The ground-state spin of spins 1/2 and 5/2 on an 8-site fragment of the face-centred cubic lattice

Sites 1, 4, 6 have spin s = 5/2; sites 2, 3, 5, 7, 8 have spin s = 1/2. H = Σ J Sᵢ·Sⱼ over 12 bonds:
J = 1 on 1–2, 1–3, 2–3, 2–4, 3–6, 4–5, 4–6, 4–7, 5–7, 6–7, 6–8, 7–8
Without diagonalizing, which total spin from 0 to 10 has the least energy E(S)? M is the total Sᶻ.

Bounds are rounded outwards (lower ones down, upper ones up). Differences and the percentage come from the printed bounds.

Lieb–Mattis fails on the loop 1–2–3–1, with its 3 antiferromagnetic bonds. A best collinear state turns 2, 5, 6 down and frustrates 1–3, 4–7, 7–8, for an energy −17 + 2×2.75 = −11.5 and |M| = 3. Others tie with it at |M| = 2.

S(A) sums the spins on the sites A, and a ⊗ b → c gives the sizes of two spins and of their sum. In a coupled state Sᵢ acts as gᵢS(A) (projection theorem), with g = 1 at first. Joining A to B adds the energy K times the product S(A)·S(B), where K = Σ J gᵢgⱼ over the bonds between them:
  Align S(3,7) to 1: g = 1/2.
  Align S(4,8) to 3: g = 1/6 for s = 1/2 and 5/6 for s = 5/2.
  Align S(5,6) to 3: g = 1/6 for s = 1/2 and 5/6 for s = 5/2.
  S₂ with S(4,8), 1/2 ⊗ 3 → 5/2: product (8.75 − 0.75 − 12)/2 = −2, K = 1×(5/6) = 5/6, energy −5/3; g scales by (0.75 − 2)/8.75 = −1/7 and 8/7.
  S(2,4,8) with S(5,6), 5/2 ⊗ 3 → 1/2: product (0.75 − 8.75 − 12)/2 = −10, K = 1×(1/6)×(20/21) + 1×(5/6)×(20/21) + 1×(4/21)×(5/6) = 10/9, energy −100/9; g scales by (8.75 − 10)/0.75 = −5/3 and 8/3.
  S(2,4,5,6,8) with S(3,7), 1/2 ⊗ 1 → 1/2: product (0.75 − 0.75 − 2)/2 = −1, K = 1×(5/21)×(1/2) + 1×(−100/63)×(1/2) + 1×(4/9)×(1/2) + 2×1×(1/2)×(20/9) + 1×(−20/63)×(1/2) = 29/18, energy −29/18; g scales by (0.75 − 1)/0.75 = −1/3 and 4/3.
  S₁ with S(2…8), 5/2 ⊗ 1/2 → 2: product (6 − 8.75 − 0.75)/2 = −1.75, K = 1×(−5/63) + 1×(2/3) = 37/63, energy −37/36.
So min E ≤ −5/3 − 100/9 − 29/18 − 37/36 = −185/12, with S = 2. A matrix-product state certifies E(2) ≤ −16.225. Any sector with a lower bound above that is out.

Split H − 2.5M into solvable pieces, whose minima add up to a lower bound. M′ is a piece's own M:
  S₂·S₄ is least at 1/2 ⊗ 5/2 → 2: −1.75; likewise S₃·S₆
  S₅·S(4,7) is least at 1/2 ⊗ 3 → 5/2: −2; likewise S₈·S(6,7)
  0.5 S(1,2,3)² − 2.5M′ is least at spin 3/2: 0.5×3.75 − 2.5×(3/2) = −1.875
  0.5 S(4,6,7)² − 2.5M′ is least at spin 3/2: 0.5×3.75 − 2.5×(3/2) = −1.875
The pieces' fields total 2.5 on 1, 2, 3, 4, 6, 7; 0 on 5, 8. The field missing on single spins costs at most 2×2.5×(1/2) = 2.5. Subtract the squares' s(s+1) terms, 14.25. The sum is −2×1.75 − 2×2 − 1.875 − 1.875 − 2.5 − 14.25 = −28, so at M = S, E(S) ≥ −28 + 2.5S. That reaches −16.225 at S ≈ 4.71, and excludes S ≥ 5.

A moment bound minimizes ⟨H⟩ requiring only ⟨O†O⟩ ≥ 0 for spin polynomials O of a given degree (at degree 3, scalars and vectors on connected sites), and that S² acts as S(S+1) in the moments used. Optimality adds two facts about a sector's lowest state: ⟨[H, Sᵢ·Sⱼ×Sₖ]⟩ = 0, and ⟨[O, [H, O]]⟩ ≥ 0 for O = Σ c Sᵢ·Sⱼ. Certified bounds on E(S) (costs are for S = 2), with a dash where one wasn't run:
S | multiplets | degree 1 (16 moments, <0.1 s) ≥ | degree 2 (162, <0.1 s) ≥ | + optimality (162, 0.2 s) ≥ | + degree 3 (535, 0.6 s) ≥ | trial ≤
0 | 32 | −19.806 | −13.863 | – | – | –
1 | 93 | −21.754 | −15.795 | −15.761 | −15.715 | −15.713
2 | 139 | −22.037 | −16.410 | −16.340 | −16.234 | −16.225
3 | 155 | −21.390 | −15.733 | −15.680 | −15.598 | −15.587
4 | 141 | −19.830 | −13.933 | – | – | –
The spins not listed are already excluded.

Degree 1 removes none; degree 2 removes S = 0, 1, 3 and 4. E(2) is enclosed to 0.009 (0.055% of 16.225). So the ground state has S = 2. The lowest level of another spin lies between −15.715 + 16.225 = 0.51 and −15.713 + 16.234 = 0.521 higher.

Uncertified mean ⟨Sᶻᵢ⟩ at M = S = 2 in the last relaxation (trial state in brackets): 2.24 (2.23) on {1}, −0.24 (−0.24) on {2,3}, 0.24 (0.24) on {4,6}, 0.02 (0.03) on {5,8}, −0.27 (−0.28) on {7}. Over all sites they add up to M, apart from rounding.